Weighted cluster bounds for the t–J model on the square lattice with flux π at n = 2/3

Spin-½ electrons move on an infinite two-dimensional lattice with sites A and B in each cell, and the operators c are projected so that no site is doubly occupied. Each cell's bonds, with the far end's cell offset in brackets, are of two types:
  α: A–B, B–A(1,0), with t = 1
  β: A–A(0,1), with t = 1; B–B(0,1), with t = −1
Each site has four bonds.

  H = Σ_bonds [−t T_ij + J(S_i·S_j − (1/4) n_i n_j)],

with T_ij = Σ_σ (c†_iσ c_jσ + h.c.), n_i = n_i↑ + n_i↓ and S_i the spin at i. Here J = 2. There are n = 2/3 electrons per site, or 4/3 per cell, and e is the ground-state energy per site. How well do clusters of 2 to 10 sites bound e from below?

Bounds are rounded outwards (lower ones down, upper ones up), and a tiny safety margin can shift even round values. Unless stated otherwise, gaps and percentages come from the printed numbers.

Single bonds. Sharing each site's terms equally among its bonds writes H − μ Σ n_i, with μ = −4, as a sum of two-site operators h.
  α, 2 per cell: h = −T_12 + 2 S_1·S_2 − 0.5 n_1 n_2 + (n_1 + n_2). With N = 0 to 2 electrons the lowest levels are 0, 0 and 0.
  β, 2 per cell: the same h as α.
A cell has ⟨Σ n_i⟩ = 4/3, so e ≥ [2 × (0) + 2 × (0) − 4 × 4/3]/2 ≥ −2.6667.

Upper bounds come from trial states. Uncorrelated sites, filled at random, have energy −4/9. A Fermi sea with one fixed spin direction on each site in a tripled cell (a net spin of 0.07 per site, densities that differ by up to 0.61 on equivalent sites) gives e ≤ −1.1696. Separate strips holding 7/8 of the bonds, in matrix-product states of bond dimension 120, give e ≤ −1.5261. A gap is the distance from a lower bound to −1.5261, relative to the energy −4/9 + 1.5261 ≈ 1.0817 gained over the uncorrelated sites.

Anderson's clusters. Averaging a ground state over the lattice's symmetries keeps its energy and gives equivalent terms equal means. All sites are equivalent. Symmetries may change signs of c, so within a type a hopping on a bond of opposite t counts with a minus sign. So if a cluster operator h has the same total coefficient, for each type of term, as one cell of H − μ Σ n_i, then 2e − (4/3)μ = ⟨h⟩, which is at least the lowest level λ of h over all sectors of particle number and Sᶻ. Each bound has its own best μ, and a cluster's means refer to a mixture of the lowest states of h with the right density. The table gives the lower bound on e when each total is shared equally, and when the shares are optimized. Sites are named by position, so B10 is site B of cell (1,0).
row | sites | shape | bonds | largest sector | equal weights | optimized | gap | seconds
(a) | A00 B00 A01 | path | 1α 1β | 6 | −2.7321 | −2.6667 | 105% | <0.1
(b) | A00 B00 A01 B01 | 4-ring | 2α 2β | 12 | −2.0787 | −2.0787 | 51% | <0.1
(c) | A00 B00 B01 A10 | star | 2α 1β | 12 | −2.4890 | −2.3086 | 72% | <0.1
(d) | A00 B00 A01 B01 A02 | 4-ring, one dangling site | 2α 3β | 30 | −2.2616 | −2.0112 | 45% | 0.2
(e) | B00 A01 B01 B02 A11 | star | 2α 2β | 30 | −2.1239 | −2.0001 | 44% | 0.1
(f) | A00 B00 A01 B01 A02 B02 | two 4-rings | 3α 4β | 90 | −1.9898 | −1.9665 | 41% | 0.2
(g) | A00 B00 A01 B01 B02 A11 | 4-ring, two dangling sites | 3α 3β | 90 | −2.2648 | −1.9495 | 39% | 0.3
(h) | A00 B00 A01 B01 A02 B02 A11 | two 4-rings, one dangling site | 4α 4β | 210 | −2.0716 | −1.9038 | 35% | 0.5
(i) | A00 B00 A01 B01 A02 B02 A10 A11 | three 4-rings | 5α 5β | 560 | −1.9679 | −1.8793 | 33% | 2
(j) | B00 A01 B01 A02 B02 B03 A11 A12 | two 4-rings, two dangling sites | 4α 5β | 560 | −2.1392 | −1.8790 | 33% | 0.8
(k) | A00 B00 A01 B01 A02 B02 A10 A11 A12 | four 4-rings | 6α 6β | 1680 | −1.9012 | −1.8474 | 30% | 1
(l) | A00 B00 A01 B01 A02 B02 B03 A11 A12 | three 4-rings, one dangling site | 5α 6β | 1680 | −2.0497 | −1.8602 | 31% | 5
(m) | A00 B00 A01 B01 A02 B02 B03 A10 A11 A12 | four 4-rings, one dangling site | 6α 7β | 4200 | −1.9824 | −1.8280 | 28% | 10
(n) | B00 A01 B01 A02 B02 B03 A10 A11 B11 A12 | three 4-rings, two dangling sites | 6α 6β | 4200 | −2.0647 | −1.8464 | 30% | 31
With equal weights (d), (e), (g), (h), (j), (l), (m) and (n) each lose to some smaller cluster. Optimized, (i) with 8 sites beats every equal-weight row. At equal size, optimized (e) beats (d), (g) beats (f) and (j) beats (i) despite having fewer bonds.

Number the sites as listed, from 1. Row (c) has bonds α 12 24, β 23. Its optimized weights, at μ = −1.68, round to
  h = −2(T_12 + T_24)/2 + 2 T_23 + 4(S_1·S_2 + S_2·S_4)/2 + 4 S_2·S_3 − (n_1 n_2 + n_2 n_4)/2 − n_2 n_3 + 0.25(n_1 + n_4)/2 + 2.33 n_2 + 0.78 n_3.
With 0, 1, 2, … electrons the lowest levels are about 0.00, −1.20, −2.375, −2.378, −2.20. The proved minimum gives e ≥ [−2.3781 − 1.68 × 4/3]/2 ≥ −2.3091. A separate certificate, not shown, has less rounded coefficients, and its own minimum over all particle numbers gives −2.3086.

Row (f) has bonds α 12 34 56, β 13 24 35 46. Its optimized weights, at μ = −2.58, round to
  h = −1.24(T_12 + T_56)/2 − 0.76 T_34 − (T_13 + T_35)/2 + (T_24 + T_46)/2 + 2.18(S_1·S_2 + S_5·S_6)/2 + 1.82 S_3·S_4 + 2(S_1·S_3 + S_3·S_5)/2 + 2(S_2·S_4 + S_4·S_6)/2 − 0.51(n_1 n_2 + n_5 n_6)/2 − 0.49 n_3 n_4 − 0.51(n_1 n_3 + n_3 n_5)/2 − 0.49(n_2 n_4 + n_4 n_6)/2 + 1.33(n_1 + n_5)/2 + 1.31(n_2 + n_6)/2 + 1.27 n_3 + 1.25 n_4.
The levels are about 0.00, −0.19, −0.42, −0.43, −0.493, −0.44, −0.474. The proved minimum gives e ≥ [−0.4931 − 2.58 × 4/3]/2 ≥ −1.9666. A separate certificate with less rounded coefficients gives −1.9665.

Row (g) has bonds α 12 34 46, β 13 24 45. Its optimized weights, at μ = −1.93, round to
  h = −0.47 T_12 − 1.07 T_34 − 0.46 T_46 − 0.47 T_13 + 1.07 T_24 + 0.46 T_45 + 0.9 S_1·S_2 + 1.95 S_3·S_4 + 1.15 S_4·S_6 + 0.9 S_1·S_3 + 1.95 S_2·S_4 + 1.15 S_4·S_5 − 0.06 n_1 n_2 − 0.61 n_3 n_4 − 0.33 n_4 n_6 − 0.06 n_1 n_3 − 0.62 n_2 n_4 − 0.32 n_4 n_5 + 0.38 n_1 + 0.58 n_2 + 0.58 n_3 + 1.97 n_4 + 0.17 n_5 + 0.18 n_6.
The levels are about 0.00, −0.58, −1.21, −1.326, −1.327, −1.310, −1.325. The proved minimum gives e ≥ [−1.3268 − 1.93 × 4/3]/2 ≥ −1.9501. A separate certificate with less rounded coefficients gives −1.9495.

Row (k) has bonds α 12 27 34 48 56 69, β 13 24 35 46 78 89. In its certificate, at μ = −2.42, h is the sum over rows of the coefficient times the average of the operators.
operators | equal share | mean at equal shares (uncertified) | optimized coefficient, rounded
T_ij on α bonds, total −2:
  T_12, T_27, T_56, T_69 | 2/3 | 0.44 | −1.24
  T_34, T_48 | 1/3 | 0.16 | −0.76
T_ij on β bonds, total −2:
  T_13, T_35, T_78, T_89 | 2/3 | 0.44 | −1.24
  −T_24, −T_46 | 1/3 | 0.16 | −0.76
S_i·S_j on α bonds, total 4:
  S_1·S_2, S_2·S_7, S_5·S_6, S_6·S_9 | 2/3 | −0.17 | 1.89
  S_3·S_4, S_4·S_8 | 1/3 | −0.22 | 2.11
n_i n_j on α bonds, total −1:
  n_1 n_2, n_2 n_7, n_5 n_6, n_6 n_9 | 2/3 | 0.39 | −0.72
  n_3 n_4, n_4 n_8 | 1/3 | 0.63 | −0.28
S_i·S_j on β bonds, total 4:
  S_1·S_3, S_3·S_5, S_7·S_8, S_8·S_9 | 2/3 | −0.17 | 1.89
  S_2·S_4, S_4·S_6 | 1/3 | −0.22 | 2.11
n_i n_j on β bonds, total −1:
  n_1 n_3, n_3 n_5, n_7 n_8, n_8 n_9 | 2/3 | 0.39 | −0.72
  n_2 n_4, n_4 n_6 | 1/3 | 0.63 | −0.28
n_i, total 4.84:
  n_1, n_5, n_7, n_9 | 4/9 | 0.57 | 1.56
  n_2, n_6 | 2/9 | 0.71 | 1.04
  n_3, n_8 | 2/9 | 0.71 | 1.05
  n_4 | 1/9 | 0.89 | 1.19
The levels are about 0.00, −0.17, −0.34, −0.38, −0.454, −0.467, −0.468, −0.421, −0.422, −0.23. The proved minimum gives e ≥ [−0.4684 − 2.42 × 4/3]/2 ≥ −1.8476. A separate certificate with less rounded coefficients gives −1.8474. Equal weights let ⟨n_4⟩ exceed ⟨n_1⟩ by 0.32, and the optimum brings both to about 0.67.

Reweighting (k) gains 0.0538, or 14% of its gap at equal weights. By the unrounded bounds of separate runs, reweighting only n_i gives 57% of that gain, only T_ij gives 23%, only n_i n_j gives 23% and only S_i·S_j gives 8%. Reweighting all but n_i gives 92%, all but T_ij gives 96%, all but n_i n_j gives over 99% and all but S_i·S_j gives 63%.

The gap 0.3213 of (k) splits among the terms of H by the difference of their uncertified means (each T as on the first bond of its type):
term | coefficient per site | mean in the bound | in the best trial state | part of the gap
T_ij on α bonds | −1 | 0.3928 | 0.2960 | 0.0968
T_ij on β bonds | −1 | 0.3928 | 0.2991 | 0.0937
S_i·S_j on α bonds | 2 | −0.1635 | −0.1201 | 0.0868
n_i n_j on α bonds | −0.5 | 0.4078 | 0.4167 | −0.0045
S_i·S_j on β bonds | 2 | −0.1635 | −0.1314 | 0.0642
n_i n_j on β bonds | −0.5 | 0.4078 | 0.4395 | −0.0159
These approximate parts add up to 0.3211.

Result: −1.8280 ≤ e ≤ −1.5261, a gap of 28%. The lower bound comes from row (m), by a separate certificate that is not shown. The best mean-field energy found, −1.1696, is too high by 0.3565 to 0.6584.